Bounds on the charge gap of an acyclic C₁₂H₁₄ non-Kekulé diradical in the Hubbard model

The molecule is C₁₂H₁₄, with the SMILES [CH2]C(=C)C([CH2])=CC=CC=CC=C. Its 12 carbons, numbered in that order, have one π orbital each, and the 11 bonds are 1–2–3, 4–5, 6–7–…–12, 2–4 and 4–6. The Hamiltonian is H = −t Σ hᵢⱼ + U Σ nᵢ↑nᵢ↓, where hᵢⱼ = Σσ (c†ᵢσ cⱼσ + h.c.) hops along a bond. Here t = 1 and U = 2, so energies are in units of t.

E(N) is the lowest energy of this finite lattice model with N π electrons and any spin. We bound Δ = E(13) + E(11) − 2E(12), the model's ionization energy less its electron affinity.

Bounds are rounded outwards (lower ones down, upper ones up). Differences and percentages come from the printed numbers.

The Hückel levels are ±2.0922, ±1.8094, ±1.4142, ±1, ±0.5907 and 0 (twice), so 12 free electrons leave an open shell, with two in the two orbitals at 0. The graph is bipartite, so particle–hole symmetry gives E(13) = E(11) + 2.

energy | N = 11 | N = 12 | N = 13 | second difference
free electrons | −13.8130 | −13.8130 | −13.8130 | 0.0000
least interaction energy | 0 | 0 | 2 | 2
best determinant found (upper bounds) | −9.121 | −8.454 | −7.121 | 0.666
Lanczos vector (upper bounds) | −9.869 | −9.147 | −7.869 | 0.556

The Lanczos vectors have spins 1/2, 0 and 1/2. To prove Δ > 0, lower bounds on E(11) and E(13) must add up to more than 2×(−9.147) = −18.294. For each N we minimize ⟨H⟩ over moments for which ⟨A†B⟩ is a positive semidefinite matrix and ⟨A†(Σnᵢ − N)⟩ = 0, averaging over the symmetry (1↔3), and verify the dual solution in interval arithmetic. For N = 11 and 13 every multiplet has a member with total Sᶻ = ½, so that is fixed too. Rung 0 draws A and B from 1, cᵢσ, nᵢ, nᵢ↑nᵢ↓, cᵢ↑cᵢ↓ and the spins Sᵢ, and each later rung adds a family, all together with adjoints, spin-rotated images and i ↔ j.

rung | added | most moments | seconds | E(11) ≥ | E(12) ≥ | E(13) ≥ | Δ ≥ | Δ ≤
0 | – | 758 | 1.6 | −13.813 | −13.813 | −11.813 | −7.332 | 9.888
1 | nᵢ↓cᵢ↑ on the 12 atoms | 1092 | 2.5 | −10.524 | −9.841 | −8.524 | −0.754 | 1.944
2 | Sᶻᵢcⱼ↑ + S⁻ᵢcⱼ↓ on the 11 bonds | 2197 | 14 | −10.177 | −9.439 | −8.177 | −0.060 | 1.140
3 | Sᶻᵢcₖ↑ + S⁻ᵢcₖ↓ on the 12 pairs i, k two bonds apart | 4134 | 69 | −10.039 | −9.307 | −8.039 | 0.216 | 0.876

Rung 3 is the first to prove Δ > 0. By the last, 12 electrons are favoured over both 11 and 13 for every chemical potential between −9.147 + 10.039 = 0.892 and −8.039 + 9.147 = 1.108. The last brackets on the three energies are 0.170, 0.160 and 0.170 wide, which makes that on Δ 0.660 wide, or 119% of the trial states' |Δ|.

Rung 2 gives these bounds when it is told less about the sector.

rung 2 with | E(11) ≥ | E(12) ≥ | E(13) ≥ | Δ ≥ | Δ ≤
no condition on Sᶻ | −10.228 | −9.439 | −8.228 | −0.162 | 1.140
only ⟨Σnᵢ⟩ = N | −10.228 | −9.439 | −8.228 | −0.162 | 1.140

These are some of the last rung's uncertified moments, with the symmetry-averaged trial states' in brackets.

moment | N = 11 | N = 12 | N = 13
⟨n₁⟩ | 0.937 (0.991) | 1.000 (1.000) | 1.063 (1.009)
⟨n₂⟩ | 0.956 (0.995) | 1.000 (1.000) | 1.044 (1.005)
⟨n₄⟩ | 0.935 (0.946) | 1.000 (1.000) | 1.065 (1.054)
⟨n₅⟩ | 0.897 (0.887) | 1.000 (1.000) | 1.103 (1.113)
⟨n₆⟩ | 0.884 (0.839) | 1.000 (1.000) | 1.115 (1.161)
⟨n₇⟩ | 0.924 (0.926) | 1.000 (1.000) | 1.076 (1.074)
⟨n₈⟩ | 0.877 (0.826) | 1.000 (1.000) | 1.123 (1.174)
Σ⟨nᵢ↑nᵢ↓⟩ | 1.412 (1.545) | 1.779 (1.850) | 2.412 (2.545)

For other values of U rung 2 gives:

U | E(11) | E(12) | E(13) | Δ ≥ | trial Δ | Δ ≤
1 | [−11.740, −11.620] | [−11.377, −11.235] | [−10.740, −10.620] | −0.010 | 0.230 | 0.514
4 | [−8.107, −7.463] | [−6.762, −6.278] | [−4.107, −3.463] | 0.342 | 1.630 | 2.598
8 | [−6.068, −5.173] | [−4.083, −3.603] | [1.932, 2.827] | 3.070 | 4.860 | 5.820
16 | [−4.612, −3.683] | [−2.183, −1.879] | [11.388, 12.317] | 10.534 | 12.392 | 13.000